Charge transfer with five strictly correlated electrons on 10 sites of a triangular lattice

A finite lattice model has five electrons, at most one per site. Along two unit vectors at 60°, the sites are A (1,0), B (0,1), C (3,0), D (5,0), E (6,0), F (7,0), G (3,1), H (4,1), J (5,1), K (3,2):

   A   C   D E F
  B     G H J
         K

The screened pair energy 100 exp(−r/3)/r is rounded to w = 72, 32, 26, 16, 12, 9, 8, 7, 5, 4, 3, 2, 2 at squared distances r² = 1, 3, 4, 7, 9, 12, 13, 16, 21, 25, 31, 36, 43. For 0 ≤ x ≤ 0.8 the mean occupations are ρ = A 0.5, B 0.2 + x, C 0.4, D x, E 0.8 − x, F 0.7, G 0.8 − x, H 0.6, J 0.4, K 0.6. A plan is a mixture of configurations (lists of occupied sites) with these means, and V(x) is the least mean repulsion of any plan.

The pair energies are
   B  C  D  E  F  G  H  J  K
A 72 26  7  4  2 16  8  5  9
B    16  5  3  2 12  7  4  8
C       26 12  7 72 32 16 26
D          72 26 32 72 72 26
E             72 16 32 72 16
F                 8 16 32  9
G                   72 26 72
H                      72 72
J                         32

Lower bounds. For a potential u on the sites, let c be the least of repulsion minus summed u over the 252 configurations. Averaging over a plan gives V(x) ≥ c + Σ u_i ρ_i(x), a line of slope u_B + u_D − u_E − u_G. Each u below is optimal at the stated x, and a configuration that attains c is in brackets.
1. At x = 0, u = (7, 0, 96, 124, 127, 70, 152, 147, 128, 111) has c = 207 − 464 = −257 (ADFGK) and Σuρ = 520.1 − 155x, so V ≥ 263.1 − 155x.
2. At x = 0.8, u = (43, 39, 32.5, 81, 26, 0, 78, 124.5, 78.5, 69) has c = 217 − 287.5 = −70.5 (ABDFH) and Σuρ = 273 + 16x, so V ≥ 202.5 + 16x.
3. Lines 1 and 2 cross at x ≈ 0.35, where u = (7, 0, 0, 58, 48, 6, 49, 89, 59, 40) has c = 231 − 184 = 47 (ABEHK) and Σuρ = 186.3 − 39x, so V ≥ 233.3 − 39x.
4. Lines 1 and 3 cross at x ≈ 0.26, where u = (7, 0, 59, 120, 113, 68, 111, 151, 124, 105) has c = 226 − 430 = −204 (ADFGJ) and Σuρ = 457.1 − 104x, so V ≥ 253.1 − 104x.
5. Lines 2 and 3 cross at x = 0.56, where u = (32, 25, 23, 81, 40, 0, 69, 112, 80, 58) has c = 251 − 287 = −36 (ABDGJ) and Σuρ = 251.4 − 3x, so V ≥ 215.4 − 3x.
6. Lines 1 and 4 cross at x ≈ 0.20, where u = (7, 0, 96, 124, 125, 68, 152, 147, 128, 109) has c = 226 − 479 = −253 (ADFGJ) and Σuρ = 515.9 − 153x, so V ≥ 262.9 − 153x.
7. Lines 3 and 4 cross at x ≈ 0.30, where u = (7, 0, 0, 61, 54, 9, 52, 92, 65, 46) has c = 231 − 199 = 32 (ABEHK) and Σuρ = 203.4 − 45x, so V ≥ 235.4 − 45x.
8. Lines 3 and 5 cross at x ≈ 0.50, where u = (7, 0, 0, 58, 48, 6, 46, 89, 59, 37) has c = 231 − 181 = 50 (ABEHK) and Σuρ = 182.1 − 36x, so V ≥ 232.1 − 36x.
9. Lines 2 and 5 cross at x ≈ 0.68, where u = (32, 26, 20, 78, 36, 0, 67, 110, 77, 56) has c = 217 − 246 = −29 (ABDFH) and Σuρ = 242 + x, so V ≥ 213 + x.
10. Lines 5 and 8 cross at x ≈ 0.51, where u = (30, 23, 23, 81, 42, 0, 69, 112, 80, 58) has c = 242 − 276 = −34 (ABEGH) and Σuρ = 251.6 − 7x, so V ≥ 217.6 − 7x.

Upper bounds. At both ends, and wherever the highest line changes, a plan attains it:
x = 0: 0.4 AEFGH + 0.2 CFGJK + 0.1 AEGJK + 0.1 BCEHK + 0.1 BEGJK + 0.1 CEFHK costs 0.4·246 + 0.2·300 + 0.1·268 + 0.1·224 + 0.1·261 + 0.1·294 = 263.1.
Lines 1 and 6, x = 0.2/2 = 0.1: 0.4 AEFGH + 0.2 BCEHK + 0.1 AFGJK + 0.1 BEGJK + 0.1 CDFJK + 0.1 CFGJK costs 0.4·246 + 0.2·224 + 0.1·211 + 0.1·261 + 0.1·272 + 0.1·300 = 247.6.
Lines 6 and 4, x = 9.8/49 = 0.2: 0.3 AEFGH + 0.3 BCEHK + 0.2 AFGJK + 0.1 BDFGJ + 0.1 CDFJK costs 0.3·246 + 0.3·224 + 0.2·211 + 0.1·219 + 0.1·272 = 232.3.
Lines 4 and 7, x = 17.7/59 = 0.3: 0.3 BCEHK + 0.2 AEFGH + 0.1 ADFGK + 0.1 ADFJK + 0.1 AFGHJ + 0.1 BCFJK + 0.1 BDFGJ costs 0.3·224 + 0.2·246 + 0.1·207 + 0.1·220 + 0.1·257 + 0.1·152 + 0.1·219 = 221.9.
Lines 7 and 3, x = 2.1/6 = 0.35: 0.25 BCEHK + 0.15 AEFGH + 0.15 BCFJK + 0.1 ADFGJ + 0.1 ADFHK + 0.1 BDFGJ + 0.05 ABEHK + 0.05 ADFGK + 0.05 AFGHJ costs 0.25·224 + 0.15·246 + 0.15·152 + 0.1·226 + 0.1·247 + 0.1·219 + 0.05·231 + 0.05·207 + 0.05·257 = 219.65.
Lines 3 and 8, x = 1.2/3 = 0.4: 0.2 BCEHK + 0.1 ABEHK + 0.1 ADFGJ + 0.1 ADFHK + 0.1 AEFGH + 0.1 AFGHJ + 0.1 BCDFK + 0.1 BCFJK + 0.1 BDFGJ costs 0.2·224 + 0.1·231 + 0.1·226 + 0.1·247 + 0.1·246 + 0.1·257 + 0.1·151 + 0.1·152 + 0.1·219 = 217.7.
Lines 8 and 10, x = 14.5/29 = 0.5: 0.2 ABEHK + 0.2 BCDFK + 0.1 ADFGJ + 0.1 ADFHK + 0.1 AFGHJ + 0.1 BCEHK + 0.1 BCFHJ + 0.1 BDFGJ costs 0.2·231 + 0.2·151 + 0.1·226 + 0.1·247 + 0.1·257 + 0.1·224 + 0.1·204 + 0.1·219 = 214.1.
Lines 10 and 5, x = 2.2/4 = 0.55: 0.2 ABEHK + 0.2 BCDFK + 0.15 ADFHK + 0.15 BCFHJ + 0.1 BDFGJ + 0.05 ABEGH + 0.05 ADFGJ + 0.05 AFGHJ + 0.05 BCDJK costs 0.2·231 + 0.2·151 + 0.15·247 + 0.15·204 + 0.1·219 + 0.05·242 + 0.05·226 + 0.05·257 + 0.05·231 = 213.75.
Lines 5 and 9, x = 2.4/4 = 0.6: 0.2 ADFHK + 0.2 BCDFK + 0.2 BCFHJ + 0.1 ABDJK + 0.1 ABEGH + 0.1 ABEHK + 0.1 BDFGJ costs 0.2·247 + 0.2·151 + 0.2·204 + 0.1·240 + 0.1·242 + 0.1·231 + 0.1·219 = 213.6.
Lines 9 and 2, x = 10.5/15 = 0.7: 0.2 ABDJK + 0.2 BCDFK + 0.2 BCFHJ + 0.1 ABDFH + 0.1 ABEHK + 0.1 ADFHK + 0.1 BDFGH costs 0.2·240 + 0.2·151 + 0.2·204 + 0.1·217 + 0.1·231 + 0.1·247 + 0.1·252 = 213.7.
x = 0.8: 0.2 ABDFH + 0.2 ABDJK + 0.2 BCDFK + 0.2 BCFHJ + 0.1 ABDHK + 0.1 BDFHK costs 0.2·217 + 0.2·240 + 0.2·151 + 0.2·204 + 0.1·286 + 0.1·243 = 215.3.
Mixing neighbouring plans attains it in between, so V is exact throughout. Its greatest sag below its end-to-end chord is 23.28, and relative to that the largest gap was 49% with 2 lines, 13% with 3, 9.7% with 4, 1.4% with 5 to 8 and 0.75% with 9.

At a kink two potentials are optimal, so their difference stops a combination of counts n from fluctuating:
x | slope | in every optimal plan
0.1 | −155 → −153 | n(EFK) = 2
0.2 | −153 → −104 | 8n(H) + 4n(ABF) − 8n(E) − 33n(C) − 37n(G) = −29, and also n(CG) = 1
0.3 | −104 → −45 | n(AB) = 1
0.35 | −45 → −39 | n(ABC) − n(EJK) = 0
0.4 | −39 → −36 | n(GK) = 1
0.5 | −36 → −7 | 29n(EF) + 2n(JK) = 31
0.55 | −7 → −3 | n(AB) − n(E) = 1
0.6 | −3 → 1 | 4n(B) + 3n(AF) + n(GHK) − n(E) = 8, and also n(ABF) = 2
0.7 | 1 → 16 | 7n(H) + 4n(BK) + 3n(C) − 16n(D) − 19n(J) − 22n(F) − 42n(E) = −27, and also n(ACG) = 1
For any bias b between −104 and −45, V(x) − bx is least at x = 0.3.